A ground-state bootstrap for a spin-½ chain with XXZ, ZXX, YY and ZZ terms

Each site n ∈ ℤ has a spin ½, with Pauli matrices Xₙ, Yₙ, Zₙ, and

H = Σₙ [−XₙXₙ₊₁Zₙ₊₂ − ZₙXₙ₊₁Xₙ₊₂ − 0.5 YₙYₙ₊₁ + 0.75 ZₙZₙ₊₁].

Without a trial state, bound ⟨ZₙXₙ₊₁Xₙ₊₂⟩ and the energy per site, e, in every translation-invariant ground state.

Bounds are rounded outwards (lower ones down, upper ones up). Widths and percentages come from the printed bounds.

A ground state is stationary and no local operator A can lower its energy, so ⟨[H, A]⟩ = 0 and ⟨A†[H, A]⟩ ≥ 0. Here

[H, Xₙ] = 2i(0.5Yₙ₋₁Zₙ + 0.75Zₙ₋₁Yₙ + 0.75YₙZₙ₊₁ + 0.5ZₙYₙ₊₁ − Xₙ₋₂Xₙ₋₁Yₙ − YₙXₙ₊₁Xₙ₊₂),
[H, Yₙ] = 2i(−0.75Zₙ₋₁Xₙ − 0.75XₙZₙ₊₁ + Xₙ₋₂Xₙ₋₁Xₙ − Zₙ₋₂Xₙ₋₁Zₙ − Xₙ₋₁ZₙZₙ₊₁ − Zₙ₋₁ZₙXₙ₊₁ + XₙXₙ₊₁Xₙ₊₂ − ZₙXₙ₊₁Zₙ₊₂),
[H, Zₙ] = 2i(−0.5Yₙ₋₁Xₙ − 0.5XₙYₙ₊₁ + Zₙ₋₂Xₙ₋₁Yₙ + Xₙ₋₁YₙZₙ₊₁ + Zₙ₋₁YₙXₙ₊₁ + YₙXₙ₊₁Zₙ₊₂).

A semidefinite program over locally translation-invariant density matrices on four spins gives only ⟨ZₙXₙ₊₁Xₙ₊₂⟩ ≥ −0.708. Each line adds one equation, or the real part of one inequality, rescaled and with its strings translated to the origin. It was picked for its gain and brevity, from up to 12 violated ones tried at that step. Its value at the previous optimum and the program's new bound follow.
- A = X₂ − 3iZ₁Y₂: ⟨6X₁X₂ − 20Y₁Y₂ + 30Z₁Z₂ + 9Z₁Z₃ − 20X₁X₂Z₃ − 56Z₁X₂X₃ − 12Z₁X₃X₄⟩ ≤ −9 (was 39.60), and now ⟨ZₙXₙ₊₁Xₙ₊₂⟩ ≥ −0.510.
- A = Y₁X₂: ⟨2Z₁ − 4Z₁Z₂ + 4X₁X₃ − 4Z₁Z₃ + 3Y₁Y₂Z₃ + 2Y₁Z₂Y₃ − 3Z₁X₂X₃ + 4X₁X₂X₃X₄ − 4Y₁Y₂X₃X₄ − 4Z₁X₂Z₃X₄⟩ = 0 (was 3.27), and now ⟨ZₙXₙ₊₁Xₙ₊₂⟩ ≥ −0.443.
- A = X₁Y₂: ⟨2Z₁ − 4Z₁Z₂ + 4X₁X₃ − 4Z₁Z₃ − 3X₁X₂Z₃ + 2Y₁Z₂Y₃ + 3Z₁Y₂Y₃ + 4X₁X₂X₃X₄ − 4X₁X₂Y₃Y₄ − 4X₁Z₂X₃Z₄⟩ = 0 (was −4.06), and now ⟨ZₙXₙ₊₁Xₙ₊₂⟩ ≥ −0.386.
- A = Z₂ + iY₁X₂: ⟨4Y₁Y₂ − 3Z₁Z₂ − 2Y₁Y₃ + 8X₁X₂Z₃ − 4X₁Z₂X₃ + 12Z₁X₂X₃ + 8Z₁Z₂Z₃⟩ ≥ 2 (was 0.66), and now ⟨ZₙXₙ₊₁Xₙ₊₂⟩ ≥ −0.376.

Starting afresh from e ≤ 1.899:
- A = 2Y₂ + iZ₁X₂: ⟨2Y₁Y₂ − 15Z₁Z₂ − 6Z₁Z₃ + 26X₁X₂Z₃ − 8Y₁Y₂Z₃ + 30Z₁X₂X₃ − 8Z₁Y₂Y₃ + 8Z₁X₃X₄⟩ ≥ 6 (was −63.99), and now e ≤ 0.466.
- A = X₂ − iY₁Z₂: ⟨3X₁X₂ − 4Y₁Y₂ + 6Z₁Z₂ + 2Y₁Y₃ − 8X₁X₂Z₃ + 4X₁Z₂X₃ − 4Z₁X₂X₃⟩ ≤ −2 (was 5.73), and now e ≤ 0.225.
- A = X₁X₂ − Z₁Z₂: ⟨4Y₁Y₂ − 3Z₁Z₂ + 4Y₁Y₃ + 8X₁X₂Z₃ + 8X₁Z₂X₃ + 8Z₁X₂X₃⟩ ≥ 0 (was −8.30), and now e ≤ 0.060.
The short conditions tried left ⟨ZₙXₙ₊₁Xₙ₊₂⟩ ≤ 0.708 almost or wholly unchanged.

The state may be averaged over complex conjugation and over the Pauli strings that commute with H, which settles many equations. With the remaining ones that fit the window (for single strings A within it), and the inequalities of all A on k adjacent spins, the bounds are as follows. Widths are those of e, relative to the estimate |e| ≈ 1.48991 from the trial state below.

spins | k | equations | ⟨ZₙXₙ₊₁Xₙ₊₂⟩ | e | width / |e| | time
3 | 1 | 0 | −1 to 1 | −2.549 to 0.001 | 171% | 0.05 s
4 | 2 | 2 | −0.238 to 0.706 | −1.729 to −0.254 | 99% | 0.1 s
5 | 3 | 10 | 0.104 to 0.568 | −1.641 to −0.700 | 63% | 0.7 s
6 | 3 | 46 | 0.141 to 0.552 | −1.610 to −0.715 | 60% | 7 s

A matrix-product state of bond dimension 32 has ⟨ZₙXₙ₊₁Xₙ₊₂⟩ = 0.4602 and proves e ≤ −1.48991. On six spins:

conditions | ⟨ZₙXₙ₊₁Xₙ₊₂⟩
equations only | −0.554 to 0.554
equations, k = 1 | −0.475 to 0.554
equations, k = 2 | −0.089 to 0.554
equations, k = 3 | 0.141 to 0.552
e ≤ −1.48991 only | 0.372 to 0.578
equations, k = 3, e ≤ −1.48991 | 0.405 to 0.551

The interval from commutators, of width 0.411, is 2.0 times wider than the one from the trial energy, of width 0.206. On six spins positivity alone gives e ≥ −1.610, and commutators add nothing to these digits. Without a trial state, the best bounds are 0.141 ≤ ⟨ZₙXₙ₊₁Xₙ₊₂⟩ ≤ 0.552 and −1.610 ≤ e ≤ −0.715. They come from the first table's row for six spins. The programs' certificates are not printed.